Weighted clusters for the spin-1/2 Heisenberg model in a field on the doubled hexagonal close-packed lattice, J = (1, 1, 1), h = 2

Spins 1/2 sit on the infinite doubled hexagonal close-packed lattice (two copies, or layers, joined site by site). Its 3D cell has four sites (A1 to A4), and A1(1,0,0) is A1 shifted by (1,0,0) cells. Each cell's 26 bonds form three symmetry classes:
class 1, J₁ = 1: A1–A1(1,0,0), A1–A1(0,1,0), A1–A1(1,1,0), A2–A2(1,0,0), A2–A2(0,1,0), A2–A2(1,1,0), A3–A3(1,0,0), A3–A3(0,1,0), A3–A3(1,1,0), A4–A4(1,0,0), A4–A4(0,1,0), A4–A4(1,1,0) (in a layer, making sheets)
class 2, J₂ = 1: A1–A3, A1–A3(−1,0,0), A1–A3(0,1,0), A1–A3(0,0,−1), A1–A3(−1,0,−1), A1–A3(0,1,−1), A2–A4, A2–A4(−1,0,0), A2–A4(0,1,0), A2–A4(0,0,−1), A2–A4(−1,0,−1), A2–A4(0,1,−1) (in a layer, making separate nets)
class 3, J₃ = 1: A1–A2, A3–A4 (rungs, making dimers)
H = Σ J Sᵢ·Sⱼ − h Σ Sᶻᵢ counts each bond once, with h = 2 and ħ = 1. Bound the ground-state energy per site, e.

Bounds are rounded outwards (lower ones down, upper ones up), and a tiny safety margin can shift even round values. Gaps and percentages come from the printed numbers.

Let c₁, c₂, c₃ be the means of ⟨S·S⟩ over each class and m that of ⟨Sᶻ⟩ over the sites. Then e = 3c₁ + 3c₂ + 0.5 c₃ − 2m. Let each bond take the field (2/13)|J| from each end. One bond splits by its total Sᶻ, with levels −0.75, 0.25, 5/52, 21/52. Term by term, e ≥ −(13/2) × 0.75 = −4.8750.

Any state bounds e from above. These repeat a unit along the given cell vectors, perhaps with commuting or disjoint gates on top, so that interval arithmetic can evaluate them on the infinite lattice.
optimized unit | repeated by | e ≤
eight unentangled spins | (1,2,0) (1,0,0) (0,0,1) | −0.7361
eight spins with 52 commuting gates exp(−iθSᶻSᶻ), one a bond, in local axes | (1,2,0) (1,0,0) (0,0,1) | −0.8948
one 16-site cluster | (2,0,0) (1,2,0) (0,0,1) | −0.8319
one 16-site cluster joined by four 4-site gates | (2,2,0) (1,0,1) (1,0,−1) | −0.8741

For Anderson's cluster bound, spread one cell's total couplings, 12 for c₁, 12 for c₂, 2 for c₃ and −8 for m, over the matching terms in a cluster, to make an operator W. Averaged over its symmetry copies, ⟨W⟩ = 4e in the ground state, so e ≥ λ/4 for its lowest eigenvalue λ. The weights can be tuned, and other terms added with weights that cancel over equivalent places, since neither changes that average. These are six of 49 clusters tried with tuned weights, each the best trade-off of bound and simplicity in its size range, except IV, picked as a weaker contrast:
I, a class-1 triangle with three of its 26 neighbours: A1, A1(1,0,0), A1(0,−1,0), A2(1,0,0), A3, A3(0,0,−1)
II, a class-1 bond with six of its 20 neighbours: A1, A1(1,0,0), A1(0,−1,0), A1(1,1,0), A3, A3(0,0,−1), A2, A2(1,0,0)
III, a class-2 bond with eight of its 20 neighbours: A1, A3, A2, A4, A1(0,0,1), A3(0,0,−1), A1(1,0,0), A1(0,−1,0), A3(−1,0,0), A3(0,1,0)
IV, a class-1 triangle with five of its 26 neighbours and two further sites: A1, A1(1,0,0), A1(0,−1,0), A3, A3(0,0,−1), A4, A4(0,0,−1), A2, A2(1,0,0), A2(0,−1,0)
V, a tetrahedron with eight of its 29 neighbours: A1, A3, A3(−1,0,0), A3(0,1,0), A1(0,0,1), A2, A1(1,0,0), A1(−1,0,0), A1(0,1,0), A1(0,−1,0), A1(1,1,0), A1(−1,−1,0)
VI, A1 with its 13 neighbours: A1, A2, A1(1,0,0), A1(−1,0,0), A1(0,1,0), A1(0,−1,0), A1(1,1,0), A1(−1,−1,0), A3, A3(−1,0,0), A3(0,1,0), A3(0,0,−1), A3(−1,0,−1), A3(0,1,−1)

The table has certified lower bounds on e, with the number of free weights in brackets. The gap is from a row's best bound to the best trial state's energy, relative to that energy's magnitude, 0.8948.
cluster | sites | bonds by class | equal weights | tuned weights | added pair terms | added three-site terms | gap | seconds
I | 6 | 3+6+1 | −1.7084 | −1.4179 (5) | −1.4173 (9) | −1.4014 (17) | 57% | 0.4
II | 8 | 6+6+2 | −1.7654 | −1.3418 (8) | −1.3323 (20) | −1.3149 (53) | 47% | 1
III | 10 | 6+12+2 | −1.5133 | −1.3014 (8) | −1.2955 (22) | −1.2681 (74) | 42% | 3
IV | 10 | 6+12+5 | −1.4628 | −1.3543 (2) | −1.3521 (4) | −1.3423 (8) | 50% | 2
V | 12 | 15+12+1 | −1.5035 | −1.1905 (9) | −1.1899 (19) | −1.1797 (55) | 32% | 13
VI | 14 | 18+18+1 | −1.5087 | −1.1170 (7) | −1.1124 (15) | not run | 24% | 12
On VI, tuned weights close 64% of the gap from −1.5087 and added pair terms 0.75%. The 8 sites of II beat the 10 of IV by 0.0274.

Number the sites of VI from 1 to 14. Each row's terms share its weight evenly.
for | terms | equal weight | mean in a ground state of that W | tuned weight
c₁ | 1–3, 1–4, 1–5, 1–6, 1–7, 1–8 | 4 | −0.024 | 8.2
c₁ | 3–6, 4–8, 5–7 | 2 | 0.095 | 1.43
c₁ | 3–7, 4–5, 6–8 | 2 | −0.429 | 0.5
c₁ | 9–10, 9–11, 10–11, 12–13, 12–14, 13–14 | 4 | −0.181 | 1.87
c₂ | 1–9, 1–10, 1–11, 1–12, 1–13, 1–14 | 4 | −0.039 | 7.76
c₂ | 3–9, 3–12, 4–10, 4–13, 5–11, 5–14, 6–9, 6–12, 7–11, 7–14, 8–10, 8–13 | 8 | −0.306 | 4.24
c₃ | 1–2 | 2 | −0.685 | 2
m | 1 | −4/7 | −0.158 | −3.21
m | 2 | −4/7 | 0.190 | −0.45
m | 3, 4, 5, 6, 7, 8 | −24/7 | 0.061 | −2.23
m | 9, 10, 11, 12, 13, 14 | −24/7 | 0.100 | −2.11
Equal weights let c₁ be −0.429 on 3–7 but 0.095 on the equivalent 3–6. Tuning gives these two terms the weights 0.17 and 0.48, and both means become −0.126 in a mixture of the tuned W's lowest states. For total Sᶻ = −2, −1, 0, 1, 2, W's lowest levels are −4.4003, −4.4540, −4.4686, −4.4681, −4.4671, and no other sector goes below the least of them. With these rounded weights, interval Cholesky factorization proves W ≥ −4.4686, so e ≥ −1.1172. The table's −1.1170 comes from a separate certificate, with the weights tuned to seven decimals.

That optimum still tells apart operators that the lattice makes equivalent. Added terms equalize the set below, the best of up to four tried, using three of the eight further free weights.
added terms | mean beforehand | weight
SˣSˣ + SʸSʸ on 1–3, 1–4, 1–5, 1–6, 1–7, 1–8 | −0.114 | −0.73
SˣSˣ + SʸSʸ on 3–6, 4–8, 5–7 | −0.072 | 0.426
SˣSˣ + SʸSʸ on 3–7, 4–5, 6–8 | −0.074 | −0.237
SˣSˣ + SʸSʸ on 9–10, 9–11, 10–11, 12–13, 12–14, 13–14 | −0.075 | 0.541
The eleven earlier weights are now 8.553, 1.098, 0.731, 1.618, 7.753, 4.247, 2, −3.225, −0.532, −2.17, −2.073. With this rounding, W ≥ −4.4495, so e ≥ −1.1124, a gain of 0.0048.

So −1.1124 ≤ e ≤ −0.8948, which is 0.1587 to 0.3763 below the unentangled state's −0.7361.
uncertified mean | optimum of cluster VI | best trial state | difference × coefficient in e
c₁ | −0.1292 | −0.0943 | 0.1047
c₂ | −0.1191 | −0.0943 | 0.0744
c₃ | −0.3746 | −0.2826 | 0.0460
m | 0.0900 | 0.0938 | −0.0076
The last column adds up to 0.2175, which differs from cluster VI's gap of 0.2176 owing to rounding.

Retuning cluster V, without added terms, at other values of h gives these bounds, beside its uncertified means:
h | e ≥ | c₁ | c₂ | c₃ | m
0.5 | −1.1052 | −0.13 | −0.17 | −0.39 | 0.03
1 | −1.1245 | −0.13 | −0.17 | −0.38 | 0.05
1.5 | −1.1526 | −0.12 | −0.16 | −0.38 | 0.07
2.5 | −1.2383 | −0.11 | −0.15 | −0.37 | 0.11
3 | −1.2981 | −0.10 | −0.14 | −0.35 | 0.13
4 | −1.4484 | −0.08 | −0.11 | −0.33 | 0.17
Used as a trial state at another h, the original ground state has energy e + (−m)(h − 2), which can't be below that row's bound. Since e ≤ −0.8948, h = 4 gives m ≤ (−1.4484 + 0.8948)/(−2) ≤ 0.277 and h = 0.5 gives m ≥ (−1.1052 + 0.8948)/1.5 ≥ −0.141.